Which solvable potential comes closest to the Debye-screened Cornell potential for bottomonium?

In the continuum in three dimensions, H = −0.2∇² + V(r), in GeV and GeV⁻¹, for two quarks of mass 5, with V(r) = −0.5e^(−0.2r)/r + (1 − e^(−0.2r)). With n radial nodes, bound the levels (n = 0, ℓ = 3), (n = 1, ℓ = 2), (n = 2, ℓ = 1) and (n = 2, ℓ = 3) by pointwise comparison with solvable potentials. Errors, in brackets, are relative to the binding energy below V(∞) = 1.

Bounds are rounded outwards (lower ones down, upper ones up). Errors and the gap come from the printed numbers.

Let U be V plus the centrifugal term. If U − W ≥ c everywhere, min–max puts each level above c plus W's level, and U − W ≤ c puts it below. Each c is proved in interval arithmetic, for rounded parameters. Only some of the forms tried are listed. On each side the last is the best, leaving aside any that barely improves on a simpler one. Errors are measured from the middle of the node count's interval.

For n = 0, ℓ = 3, U = −0.5e^(−0.2r)/r + (1 − e^(−0.2r)) + 2.4/r², and a validated node count gives 0.71285 < E < 0.71286.
- The Coulomb form, W = 0.2[s(s − 1)/r² − b/r], has the level 0.2[−b²/(2n + 2s)²]. With s = 4 and b = 8.6: W = 2.4/r² − 1.72/r and U − W ≥ 0.9232, tightest at r ≈ 3.7. Adding 0.2[−(8.6/8)²] ≈ −0.2311 gives E ≥ 0.692 (7.3%).
- The Pöschl–Teller form, W = 0.2[α²s(s − 1)/sinh²(αr) − α²b(b + 1) sech²(αr)], has the level 0.2[−α²(b − s − 2n)²] if b > s + 2n. With α = 0.22, s = 3.4 and b = 7.27: W = 0.0789888/sinh²(0.22r) − 0.581989672 sech²(0.22r) and U − W ≥ 0.85598, tightest at r ≈ 2.6 and 4.8. Adding 0.2[−(0.22·3.87)²] ≈ −0.14498 gives E ≥ 0.7110 (0.65%).
- From below, the search found no gain from moving s away from 4 in the Coulomb form.
- Pöschl–Teller, with α = 0.19, s = 4 and b = 10.2: W = 0.08664/sinh²(0.19r) − 0.8248128 sech²(0.19r) and U − W ≤ 1.0066, tightest at r ≈ 3.8. Adding 0.2[−(0.19·6.2)²] ≈ −0.2775 gives E ≤ 0.730 (6.0%).
- Kratzer, with s = 5.9 and b = 18: W = 5.782/r² − 3.6/r and U − W ≤ 1.1852, tightest at r ≈ 3.3. Adding 0.2[−(18/11.8)²] ≈ −0.46538 gives E ≤ 0.7199 (2.5%).
- The trigonometric Rosen–Morse form, W = 0.2[s(s − 1)α²/sin²(αr) − bα cot(αr)], has the level 0.2[−b²/(2n + 2s)² + α²(n + s)²] inside a wall at π/α. With α = 0.17, s = 4.81 and b = 10.4: W = 0.105924858/sin²(0.17r) − 0.3536 cot(0.17r) and U − W ≤ 0.81447, tightest at r ≈ 2.6 and 4.8. Adding 0.2[0.8177² − (10.4/9.62)²] ≈ −0.10002 gives E ≤ 0.7145 (0.57%).
The gap is 1.2%. This is how far the two best curves lie from U:
r | 2 | 2.9 | 4 | 5.3 | 6.9
probability inside r | 2% | 15% | 50% | 84% | 98%
Pöschl–Teller, below | 0.00587 | 0.00039 | 0.00079 | 0.00049 | 0.00967
trigonometric Rosen–Morse, above | 0.00520 | 0.00027 | 0.00061 | 0.00050 | 0.00991

For n = 1, ℓ = 2, U = −0.5e^(−0.2r)/r + (1 − e^(−0.2r)) + 1.2/r², and a validated node count gives 0.75346 < E < 0.75347.
- Coulomb, with s = 3 and b = 8.6: W = 1.2/r² − 1.72/r and U − W ≥ 0.9232, tightest at r ≈ 3.7. Adding 0.2[−(8.6/8)²] ≈ −0.2311 gives E ≥ 0.692 (25%).
- Pöschl–Teller, with α = 0.22, s = 2.36 and b = 7.81: W = 0.031068928/sinh²(0.22r) − 0.666043048 sech²(0.22r) and U − W ≥ 0.86238, tightest at r ≈ 1.8 and 6.0. Adding 0.2[−(0.22·3.45)²] ≈ −0.11522 gives E ≥ 0.7471 (2.6%).
- Pöschl–Teller, with α = 0.17, s = 3 and b = 11: W = 0.03468/sinh²(0.17r) − 0.76296 sech²(0.17r) and U − W ≤ 1.0053, tightest at r ≈ 4.6 and 45. Adding 0.2[−(0.17·6)²] ≈ −0.2081 gives E ≤ 0.798 (18%).
- Kratzer, with s = 5.01 and b = 16.8: W = 4.01802/r² − 3.36/r and U − W ≤ 1.1674, tightest at r ≈ 2.8 and 11. Adding 0.2[−(16.8/12.02)²] ≈ −0.3907 gives E ≤ 0.777 (9.5%).
- Trigonometric Rosen–Morse, with α = 0.17, s = 3.82 and b = 9.55: W = 0.062264472/sin²(0.17r) − 0.3247 cot(0.17r) and U − W ≤ 0.82073, tightest at r ≈ 1.9 and 6.0. Adding 0.2[0.8194² − (9.55/9.64)²] ≈ −0.06200 gives E ≤ 0.7588 (2.2%).

For n = 2, ℓ = 1, U = −0.5e^(−0.2r)/r + (1 − e^(−0.2r)) + 0.4/r², and a validated node count gives 0.7903 < E < 0.7904.
- Coulomb, with s = 2 and b = 8.65: W = 0.4/r² − 1.73/r and U − W ≥ 0.9259, tightest at r ≈ 3.7. Adding 0.2[−(8.65/8)²] ≈ −0.2338 gives E ≥ 0.692 (47%).
- Pöschl–Teller, with α = 0.24, s = 1.37 and b = 7.96: W = 0.005839488/sinh²(0.24r) − 0.821624832 sech²(0.24r) and U − W ≥ 0.8477, tightest at r ≈ 1.1 and 6.4. Adding 0.2[−(0.24·2.59)²] ≈ −0.0773 gives E ≥ 0.770 (9.7%).
- Pöschl–Teller, with α = 0.16, s = 2 and b = 11.4: W = 0.01024/sinh²(0.16r) − 0.7237632 sech²(0.16r) and U − W ≤ 1.0032, tightest at r ≈ 5.1 and ∞. Adding 0.2[−(0.16·5.4)²] ≈ −0.1493 gives E ≤ 0.854 (30%).
- Kratzer, with s = 4.19 and b = 15.5: W = 2.67322/r² − 3.1/r and U − W ≤ 1.1496, tightest at r ≈ 2.3 and 12. Adding 0.2[−(15.5/12.38)²] ≈ −0.3135 gives E ≤ 0.837 (22%).
- Trigonometric Rosen–Morse, with α = 0.19, s = 2.68 and b = 7.65: W = 0.032507328/sin²(0.19r) − 0.2907 cot(0.19r) and U − W ≤ 0.7812, tightest at r ≈ 1.2 and 6.7. Adding 0.2[0.8892² − (7.65/9.36)²] ≈ 0.0245 gives E ≤ 0.806 (7.5%).

For n = 2, ℓ = 3, U = −0.5e^(−0.2r)/r + (1 − e^(−0.2r)) + 2.4/r², and a validated node count gives 0.91921 < E < 0.91922.
- Pöschl–Teller, with α = 0.17, s = 3.29 and b = 9.92: W = 0.043547098/sinh²(0.17r) − 0.626126592 sech²(0.17r) and U − W ≥ 0.95325, tightest at r ≈ 2.3 and 9.2. Adding 0.2[−(0.17·2.63)²] ≈ −0.03998 gives E ≥ 0.9132 (7.4%).
- Pöschl–Teller, with α = 0.14, s = 4 and b = 11.7: W = 0.04704/sinh²(0.14r) − 0.5824728 sech²(0.14r) and U − W ≤ 1.00126, tightest at r ≈ 7.3 and 38. Adding 0.2[−(0.14·3.7)²] ≈ −0.05366 gives E ≤ 0.9476 (35%).
- Kratzer, with s = 5.71 and b = 17.1: W = 5.37882/r² − 3.42/r and U − W ≤ 1.17047, tightest at r ≈ 11. Adding 0.2[−(17.1/15.42)²] ≈ −0.24595 gives E ≤ 0.9246 (6.7%).
- Trigonometric Rosen–Morse, with α = 0.049, s = 5.48 and b = 15.7: W = 0.01178910208/sin²(0.049r) − 0.15386 cot(0.049r) and U − W ≤ 1.11725, tightest at r ≈ 2.7 and 10. Adding 0.2[0.36652² − (15.7/14.96)²] ≈ −0.19341 gives E ≤ 0.9239 (5.8%).

By these comparisons, the step from (n = 0, ℓ = 3) up to (n = 1, ℓ = 2) is between 0.032 and 0.048, which proves their order.